The transverse-field Ising model on a pair of butterflies linked at the wing tips, at Γ = 4

With Pauli matrices on 8 sites, H = C − Γ Σ Xᵢ and C = Σ J ZᵢZⱼ over 12 bonds:
J = −1 on 1–2, 1–3, 1–4, 2–3, 2–4, 3–7, 4–8, 5–6, 5–7, 5–8, 6–7, 6–8
Bound the lowest energy E₀.

Bounds are rounded outwards (lower ones down, upper ones up), and the values g(b) are rounded down before they are summed. Errors come from the printed bounds.

C is least, −12, in 2 configurations, such as all up. So −12 − 8×4 = −44 ≤ E₀ ≤ −32, the energy with every X = 1. Give each site half of its bonds' energy, of size at most ½Σ|J|. Xᵢ anticommutes with that, so E₀ ≥ −8×√(4² + 1.5²) ≥ −34.177.

No off-diagonal element is positive, so E₀ ≥ min Hψ/ψ over configurations, for any ψ > 0 (Barta). Take ψ = r^(C/2) with r = 0.879. If flipping site i raises C by 2bᵢ, then Hψ/ψ = Σ g(bᵢ) with g(b) = −b/2 − 4×0.879ᵇ, which is at least −4.217 at b = 3, −4.016 at 1, −4.051 at −1, −4.39 at −3. The worst configuration at each value of C:
C | configurations | down spins of the worst | Hψ/ψ
−12 | 2 | {} | 8g(3) ≥ −33.736
−8 | 2 | {1,2,3,4} | 4g(3) + 4g(1) ≥ −32.932
−6 | 24 | {1} | 4g(3) + 3g(1) + g(−3) ≥ −33.306
−4 | 28 | {1,2} | 4g(3) + 4g(−1) ≥ −33.072
−2 | 24 | {1,3,4} | 2g(3) + 3g(1) + 2g(−1) + g(−3) ≥ −32.974
0 | 60 | {3,4} | 2g(3) + 2g(1) + 2g(−1) + 2g(−3) ≥ −33.348
2 | 72 | {3,5,6} | g(3) + 2g(1) + 3g(−1) + 2g(−3) ≥ −33.182
4 | 34 | {1,3,4,5} | 2g(1) + 4g(−1) + 2g(−3) ≥ −33.016
6 | 8 | {3,4,5} | g(1) + 4g(−1) + 3g(−3) ≥ −33.39
8 | 2 | {3,4,5,6} | 4g(−1) + 4g(−3) ≥ −33.764
So Barta's bound is E₀ ≥ −33.764.

The eigenvector certifies −32.86510 ≤ E₀ ≤ −32.86509. It has mean X ≈ 0.97, and weight ≈ 0.039 on the 2 minima of C. Optimized Barta and Rayleigh bounds, with sizes counted after symmetry, and errors from that upper end relative to the 0.86509 that it gains below −32:
  log ψ ∝ C (1 parameter): −33.745 (102%) and −32.8581 (0.81%)
  a weight per bond (3 parameters): −33.420 (64%) and −32.8587 (0.74%)
  + ZᵢZⱼ at distance 2 (5 parameters): −33.038 (20%) and −32.86476 (0.038%)
  + all ZᵢZⱼ (7 parameters): −32.922 (6.6%) and −32.86504 (<0.01%)
  + any function of each bᵢ (9 parameters): −32.877 (1.4%) and −32.86509 (<0.01%)
Minimizing ⟨H⟩ subject only to ⟨O†O⟩ ≥ 0 needs no enumeration. It gives −32.884 (2.2%; 23 moments) with O spanned by 1 and single Paulis, −32.884 (2.2%; 41 moments) with bond ZZ too and −32.86522 (0.015%; 185 moments, 0.2 s) with all bond strings.

The two simple lower bounds at other fields, each retuned:
Γ | anticommutation ≥ | r | Barta ≥ | E₀ ≤
0.25 | −12.17 | 0.39 | −12.12 | −12.08
1 | −14.43 | 0.634 | −14.04 | −13.36
3 | −26.84 | 0.8422 | −26.34 | −25.22
10 | −80.90 | 0.9504 | −80.69 | −80.31